Casimir bounds for Cr₁₁V as a ring of 12

Sites 1…11 are Cr³⁺ (s = 3/2); site 12 is V⁴⁺ (s = 1/2). H = Σ J Sᵢ·Sⱼ over 12 bonds (model values, cm⁻¹):
J = 12 on 1–2, 2–3, 3–4, 4–5, 5–6, 6–7, 7–8, 8–9, 9–10, 10–11
J = 2 on 1–12, 11–12
Bound E₀, the lowest of its 8,388,608 energies, by splitting H into solvable pieces.

Bounds are rounded outwards (lower ones down, upper ones up). Gaps, the slack and its shares come from the printed numbers.

If H is a sum of pieces, E₀ is at least the sum of their lowest eigenvalues. S(A) sums the spins on the sites A, so S(A)² = Σ s(s+1) + 2Σ Sᵢ·Sⱼ. Two such spins of sizes a and b, coupled to c (written a ⊗ b → c), have S(A)·S(B) = [c(c+1) − a(a+1) − b(b+1)]/2. Images are under (1 11)(2 10)(3 9)(4 8)(5 7).

Minimizing each bond, E₀ ≥ −10×12×(3/2)×(3/2 + 1) − 2×2×(1/2)×(3/2 + 1) = −455. That would need S₂·S(1,3) = −2×3.75 = −7.5, below its minimum −6.

A star is a site with some of its neighbours. A linear program shares the couplings among stars:
  12 S₂·S(1,3) ≥ −12×(3/2)×(3 + 1) = −72; likewise S₁₀·S(9,11)
  12 S₄·S(3,5) ≥ −12×(3/2)×(3 + 1) = −72; likewise S₈·S(7,9)
  12 S₆·S(5,7) ≥ −12×(3/2)×(3 + 1) = −72
  2 S₁₂·S(1,11) ≥ −2×(1/2)×(3 + 1) = −4
So E₀ ≥ −2×72 − 2×72 − 72 − 4 = −364.

Any state's mean energy bounds E₀ from above. A collinear state with 2, 4, 6, 8, 10, 12 down satisfies every bond and gives −10×27 − 2×1.5 = −273. In a coupled state Sᵢ acts as gᵢS(A) (projection theorem), with g = 1 at first. Joining A to B adds the energy K times the product S(A)·S(B), where K = Σ J gᵢgⱼ over the bonds between them:
  Align S(1,3) to 3: g = 1/2.
  Align S(8,12) to 2: g = 1/4 for s = 1/2 and 3/4 for s = 3/2.
  Align S(9,11) to 3: g = 1/2.
  S(1,3) with S₂, 3 ⊗ 3/2 → 3/2: product (3.75 − 12 − 3.75)/2 = −6, K = 2×12×(1/2) = 12, energy −72; g scales by (12 − 6)/3.75 = 8/5 and −3/5.
  S(9,11) with S₁₀, 3 ⊗ 3/2 → 3/2: product (3.75 − 12 − 3.75)/2 = −6, K = 2×12×(1/2) = 12, energy −72; g scales by (12 − 6)/3.75 = 8/5 and −3/5.
  S(1,2,3) with S₅, 3/2 ⊗ 3/2 → 3: product (12 − 3.75 − 3.75)/2 = 2.25, K = 0, energy 0; g scales by 1/2 and 1/2.
  S(1,2,3,5) with S₄, 3 ⊗ 3/2 → 3/2: product (3.75 − 12 − 3.75)/2 = −6, K = 12×(2/5) + 12×(1/2) = 10.8, energy −64.8; g scales by (12 − 6)/3.75 = 8/5 and −3/5.
  S(1…5) with S₇, 3/2 ⊗ 3/2 → 3: product (12 − 3.75 − 3.75)/2 = 2.25, K = 0, energy 0; g scales by 1/2 and 1/2.
  S(1…5,7) with S₆, 3 ⊗ 3/2 → 3/2: product (3.75 − 12 − 3.75)/2 = −6, K = 12×(2/5) + 12×(1/2) = 10.8, energy −64.8; g scales by (12 − 6)/3.75 = 8/5 and −3/5.
  S(1…7) with S(9,10,11), 3/2 ⊗ 3/2 → 3: product (12 − 3.75 − 3.75)/2 = 2.25, K = 0, energy 0; g scales by 1/2 and 1/2.
  S(1…7,9,10,11) with S(8,12), 3 ⊗ 2 → 1: product (2 − 12 − 6)/2 = −8, K = 2×(1/4)×(32/125) + 2×12×(2/5)×(3/4) + 2×(1/4)×(2/5) = 7.528, energy −60.224.
So E₀ ≤ −2×72 − 2×64.8 − 60.224 = −333.824, with S = 1.

method | certified E₀ | relative gap to −348.06
12 bonds | ≥ −455.00 | 31%
+ 12 stars | ≥ −364.00 | 4.6%
+ mixtures of S(A)², S(B)², S(A)·S(B) on pairs, ≤ 6 connected sites, stars or bicliques (0.4 s) | ≥ −364.00 | 4.6%
SDP, ⟨O†O⟩ ≥ 0 for O linear in the spins (36 moments, <0.1 s) | ≥ −456.71 | 31%
SDP, O quadratic (1131 moments, 4 s) | ≥ −350.48 | 0.70%
collinear | ≤ −273.00 | 22%
coupled | ≤ −333.82 | 4.1%
matrix-product state (80 multiplets kept, S = 1, 3 s) | ≤ −348.06 | 0

Uncertified ⟨Sᵢ·Sⱼ⟩, averaged over images, in the matrix-product state (coupled state in brackets): −3.14 (−3.00) on 1–2, −0.86 (−0.66) on 1–12, −2.71 (−3.00) on 2–3, −2.87 (−2.40) on 3–4, −2.80 (−2.70) on 4–5, −2.83 (−2.70) on 5–6. The last split's slack, −348.06 + 364 = 15.94, divides among its pieces by how far their means in that state (from unrounded correlations) exceed their minima:
piece | mean | minimum | share with images
12 S₄·S(3,5) | −68.1 | −72 | 49%
12 S₆·S(5,7) | −68.0 | −72 | 25%
12 S₂·S(1,3) | −70.2 | −72 | 23%
2 S₁₂·S(1,11) | −3.43 | −4 | 4%
Rounding makes the shares total 101%.